One electron on the bare nuclei of oxazole

The 8 nuclei of C₃H₃NO are fixed by this idealized Z-matrix, in bohr and degrees:
C1
C2 C1 2.6
O3 C2 2.55 C1 108
C4 O3 2.55 C2 104 C1 0
N5 C4 2.5 O3 115 C2 0
H6 C1 2.05 C2 128 O3 180
H7 C2 2.05 C1 135 N5 180
H8 C4 2.05 O3 117 C2 180
One nonrelativistic electron in ℝ³ has H = −½Δ − Σ Zᵢ/rᵢ in atomic units. We enclose the deepest levels of this ion, C₃H₃NO³⁵⁺.

Bounds are rounded outwards (lower ones down, upper ones up). Percentages come from the printed numbers.

Near a nucleus Z, the other 7 attract by Φ + U₁ + U₂ + …, where the multipole Uₗ has the angular mean square (Mₗrˡ)²/(2l+1), so M₁ is the field. Its 1s level should be near e = −Z²/2 − Φ. Distances are shown rounded, but all sums use them unrounded.
C1: Φ = 6/2.6 + 8/4.17 + 6/3.97 + 7/2.57 + 1/2.05 + 1/4.30 + 1/5.99 ≈ 9.353, so e ≈ −27.353. The fields, 1.1 from N5, 0.89 from C2, 0.46 from O3, 0.38 from C4 and 3 more, combine to M₁ = 1.72; M₂ = 0.549 and M₃ = 0.265.
C2: Φ = 6/2.6 + 8/2.55 + 6/4.02 + 7/4.23 + 1/4.19 + 1/2.05 + 1/5.94 ≈ 9.488, so e ≈ −27.488. The fields, 1.2 from O3, 0.89 from C1, 0.39 from N5, 0.37 from C4 and 3 more, combine to M₁ = 1.79; M₂ = 0.577 and M₃ = 0.286.
O3: Φ = 6/4.17 + 2×6/2.55 + 7/4.26 + 1/6.16 + 2×1/3.93 ≈ 8.461, so e ≈ −40.461. The fields, 0.92 from C2, 0.92 from C4, 0.39 from N5, 0.35 from C1 and 3 more, combine to M₁ = 1.88; M₂ = 0.470 and M₃ = 0.231.
C4: Φ = 6/3.97 + 6/4.02 + 8/2.55 + 7/2.5 + 2×1/5.94 + 1/2.05 ≈ 9.766, so e ≈ −27.766. The fields, 1.2 from O3, 1.1 from N5, 0.38 from C1, 0.37 from C2 and 3 more, combine to M₁ = 1.79; M₂ = 0.632 and M₃ = 0.332.
N5: Φ = 6/2.57 + 6/4.23 + 8/4.26 + 6/2.5 + 1/4.05 + 1/6.26 + 1/4.09 ≈ 8.685, so e ≈ −33.185. The fields, 0.96 from C4, 0.91 from C1, 0.44 from O3, 0.34 from C2 and 3 more, combine to M₁ = 1.96; M₂ = 0.481 and M₃ = 0.236.

Cutting space into disjoint balls and their exterior, with Neumann conditions, lowers every level. For a nucleus alone in a ball of radius d, the slopes of hydrogen's regular s and p solutions at Zd give floors, in units of Z²: O (d = 0.7) has its first two levels above −0.503×64 and −0.181×64; N (d = 0.8) has its first two levels above −0.503×49 and −0.181×49; C (d = 0.9) has its first two levels above −0.504×36 and −0.183×36; H (d = 0.6) has no level under −2.557. In O3's ball the others attract by at most Σ Z/(distance − 0.7) ≈ 6/3.47 + 2×6/1.85 + 7/3.56 + 1/5.46 + 2×1/3.23, which rounds up to 11.0. The exterior's potential is harmonic, so it is lowest on some ball's surface. For each ball, here are that attraction, the floors under its first two levels, and the floor under the potential on its surface.
ball | others | first | second | surface
C1 | 13.5 | −31.7 | −20.1 | −20.2
C2 | 13.8 | −32.0 | −20.4 | −20.5
O3 | 11.0 | −43.2 | −22.6 | −22.5
C4 | 14.4 | −32.6 | −21.0 | −21.1
N5 | 11.8 | −36.5 | −20.7 | −20.6
H8 (the worst H) | 11.1 | −13.7 | – | −12.8
So at most 5 levels lie under ρ = −22.6, set by O3's second level, and the ground energy is at least −43.2, against −648 for the united atom.

With that count, Temple's lower bound lies about σ²/(−22.6 − e) under the energy of a trial function with variance σ². A plain 1s has σ² ≈ M₁²/Z² + 9M₂²/2Z⁴ + 45M₃²/Z⁶. The factor 1 + Σ Uₗ(1/(lZ²) + r/((l+1)Z)), over l ≤ L, cancels those multipoles and gains about 9M₁²/4Z⁴ + 15M₂²/2Z⁶ + 525M₃²/8Z⁸.
C1: σ² ≈ 1.72²/36 + 0.549²/288 + 0.265²/1037 ≈ 0.083, and with every remainder bounded it is at most 0.085, costing 0.085/4.75 = 0.018. Polarizing gains 0.0051 + 4.8×10⁻⁵ + 2.7×10⁻⁶, and leaves σ² ≤ 0.0018, 0.00033, 0.00024 for L = 1, 2, 3.
C2: σ² ≈ 1.79²/36 + 0.577²/288 + 0.286²/1037 ≈ 0.090, and with every remainder bounded it is at most 0.091, costing 0.091/4.89 = 0.019. Polarizing gains 0.0056 + 5.4×10⁻⁵ + 3.2×10⁻⁶, and leaves σ² ≤ 0.0020, 0.00039, 0.00029 for L = 1, 2, 3.
O3: σ² ≈ 1.88²/64 + 0.470²/910 + 0.231²/5825 ≈ 0.055, and with every remainder bounded it is at most 0.056, costing 0.056/17.9 = 0.0031. Polarizing gains 0.0019 + 6.3×10⁻⁶ + 2.1×10⁻⁷, and leaves σ² ≤ 0.00033, 4.0×10⁻⁵, 2.9×10⁻⁵ for L = 1, 2, 3.
C4: σ² ≈ 1.79²/36 + 0.632²/288 + 0.332²/1037 ≈ 0.090, and with every remainder bounded it is at most 0.092, costing 0.092/5.17 = 0.018. Polarizing gains 0.0056 + 6.4×10⁻⁵ + 4.3×10⁻⁶, and leaves σ² ≤ 0.0022, 0.00044, 0.00029 for L = 1, 2, 3.
N5: σ² ≈ 1.96²/49 + 0.481²/534 + 0.236²/2614 ≈ 0.079, and with every remainder bounded it is at most 0.079, costing 0.079/10.6 = 0.0075. Polarizing gains 0.0036 + 1.5×10⁻⁵ + 6.3×10⁻⁷, and leaves σ² ≤ 0.00069, 0.00013, 0.00010 for L = 1, 2, 3.

Lehmann's method treats the 5 functions together: if (H−λ)(H−ρ) is negative on the span of m of them, m levels lie between λ and ρ. Terms between sites are bounded by Cauchy–Schwarz. This and Ritz's upper bounds take 0.6 s of interval arithmetic. The table has each level's enclosure without polarization, its widths before rounding as L grows, and the best enclosure.
level | near | L=0 | widths at L=1, 2, 3 | best | width/Φ
1 | O3 | [−40.4637, −40.4605] | 2×10⁻⁵, 2×10⁻⁶, 1×10⁻⁶ | [−40.462500, −40.462498] | 2×10⁻⁵%
2 | N5 | [−33.1929, −33.1853] | 6×10⁻⁵, 1×10⁻⁵, 8×10⁻⁶ | [−33.188990, −33.188980] | 0.0001%
3 | C4 | [−27.784, −27.765] | 0.0004, 8×10⁻⁵, 5×10⁻⁵ | [−27.77169, −27.77163] | 0.0006%
4 | C2 | [−27.507, −27.488] | 0.0004, 9×10⁻⁵, 7×10⁻⁵ | [−27.49406, −27.49399] | 0.0007%
5 | C1 | [−27.371, −27.352] | 0.0004, 8×10⁻⁵, 6×10⁻⁵ | [−27.35827, −27.35820] | 0.0007%

The C levels spread over at least 0.413, from C4 up to C1. To more digits C2's e is in [−27.4883269, −27.4883268], so level 4 lies between 0.00566 and 0.00574 below it. The balls' −43.2 was 6.8% too low.